A sum of squares for the XYZ model on an open chain of three sites

Each site has a spin ½ with Pauli matrices X, Y, Z, and a string is a product of these. Enclose the lowest eigenvalue E₀ of
  (a) H = −X₁X₂ − X₂X₃ + 2Y₁Y₂ + 2Y₂Y₃ + 2Z₁Z₂ + 2Z₂Z₃
  (b) H = 3X₁X₂ + 3X₂X₃ + Y₁Y₂ + 2Y₂Y₃ + 2Z₁Z₂ + 2Z₂Z₃

Bounds are rounded outwards (lower ones down, upper ones up). Unless stated otherwise, percentages come from the rounded numbers as printed.

(a) Giving each term its own lowest eigenvalue, E₀ ≥ −10. The aim is to write the energy as a constant plus squares A†A, whose means cannot be negative. H is unchanged by the site permutation (1 3). Average the ground state over the group that this generates, and write ≃ between operators that then have equal means. Then H ≃ −2X₁X₂ + 4Y₁Y₂ + 4Z₁Z₂. In A†A, two strings with real coefficients leave a cross term only if they commute, and a relative factor i reverses that. Take
  A₁ = X₁ + 4X₂ − 4X₃ − 5iY₂Z₃ + 4iZ₂Y₃
    A₁†A₁ = 74 + 8X₁X₂ − 8X₁X₃ − 72X₂X₃ + 72Z₂Z₃ + 72Y₂Y₃ ≃ 74 − 64X₁X₂ − 8X₁X₃ + 72Z₁Z₂ + 72Y₁Y₂
  A₂ = 8Z₂ + 7Z₃ − 6iY₁X₂ − iX₁Y₂ − 2iY₂X₃
    A₂†A₂ = 154 + 112Z₂Z₃ + 96Y₁Y₂ − 16X₁X₂ − 32X₂X₃ + 28Y₂Y₃ + 12Z₁Z₂ + 4X₁X₃ ≃ 154 + 124Z₁Z₂ + 124Y₁Y₂ − 48X₁X₂ + 4X₁X₃
Let W = A₁†A₁ + 2A₂†A₂, and compare it with the energy term by term:
operator | coefficient in W | in 80H
X₁X₂ | −64 + 2·(−48) = −160 | −160
Y₁Y₂ | 72 + 2·124 = 320 | 320
Z₁Z₂ | 72 + 2·124 = 320 | 320
X₁X₃ | −8 + 2·4 = 0 | 0
1 | 74 + 2·154 = 382 | 0
So 80H ≃ W − 382. As ⟨W⟩ ≥ 0, E₀ ≥ −4.775.

For an upper bound, take the state (unnormalized, with Z = 1 on ↑):
  2|↑↑↑⟩ + 3|↑↓↓⟩ − 7|↓↑↓⟩ + 3|↓↓↑⟩ on sites 1, 2 and 3, with ⟨X₁X₂⟩ = ⟨X₂X₃⟩ = −30/71, ⟨Y₁Y₂⟩ = ⟨Y₂Y₃⟩ = −54/71, ⟨Z₁Z₂⟩ = ⟨Z₂Z₃⟩ = −45/71
This gives ⟨H⟩ = 30/71 + 30/71 + 2·(−54/71) + 2·(−54/71) + 2·(−45/71) + 2·(−45/71) = −336/71 ≤ −4.7323.

Hence −4.775 ≤ E₀ ≤ −4.7323, a gap of 0.90% of the trial energy's depth below the spectrum's mean (at 0). Numerically (uncertified) E₀ ≈ −4.7446, so the lower bound has 71% of the slack. Of the unrounded lower bound's slack in the ground state, in shares rounded to add up, the squares in turn hold 64%, 36%.

(b) Term by term, E₀ ≥ −13. Take
  A₁ = Y₂Y₃ − 4iY₁X₂Z₃ + 2iX₁Z₂Y₃ + 5Y₁Y₃
    A₁†A₁ = 46 − 4X₁X₂ + 10Y₁Y₂ + 40X₂X₃ + 20Z₁Z₂
  A₂ = 5X₁ + 8X₂ − 3iY₂Z₃ + 3iZ₂Y₃
    A₂†A₂ = 107 + 80X₁X₂ + 48Z₂Z₃ + 48Y₂Y₃ − 18X₂X₃
Let W = 11A₁†A₁ + 5A₂†A₂:
operator | in W | in 120H
X₁X₂ | 11·(−4) + 5·80 = 356 | 360
X₂X₃ | 11·40 + 5·(−18) = 350 | 360
Y₁Y₂ | 11·10 = 110 | 120
Y₂Y₃ | 5·48 = 240 | 240
Z₁Z₂ | 11·20 = 220 | 240
Z₂Z₃ | 5·48 = 240 | 240
1 | 11·46 + 5·107 = 1041 | 0
So 120H = W − 1041 + 4X₁X₂ + 10X₂X₃ + 10Y₁Y₂ + 20Z₁Z₂. As ⟨W⟩ ≥ 0 and no string's mean exceeds 1 in size, E₀ ≥ (−1041 − 4 − 10 − 10 − 20)/120 = −217/24 ≥ −9.0417.

For an upper bound, take the state:
  |↑↑↑⟩ + 4|↑↑↓⟩ − 7|↑↓↑⟩ − 2|↑↓↓⟩ + 3|↓↑↑⟩ + 5|↓↑↓⟩ − 3|↓↓↑⟩ − |↓↓↓⟩ on sites 1, 2 and 3, with ⟨X₁X₂⟩ = ⟨Y₂Y₃⟩ = −2/3, ⟨Y₁Y₂⟩ = −8/19, ⟨Z₁Z₂⟩ = −10/19, ⟨X₂X₃⟩ = −16/19, ⟨Z₂Z₃⟩ = −14/19
This gives ⟨H⟩ = 3·(−2/3) + 3·(−16/19) − 8/19 + 2·(−2/3) + 2·(−10/19) + 2·(−14/19) = −502/57 ≤ −8.8070.

Hence −9.0417 ≤ E₀ ≤ −8.8070, a gap of 2.7% of the trial energy's depth below the spectrum's mean (at 0). Numerically E₀ ≈ −8.8415, so the lower bound has 85% of the slack. The squares hold 7%, 20%, and the leftover terms 73%.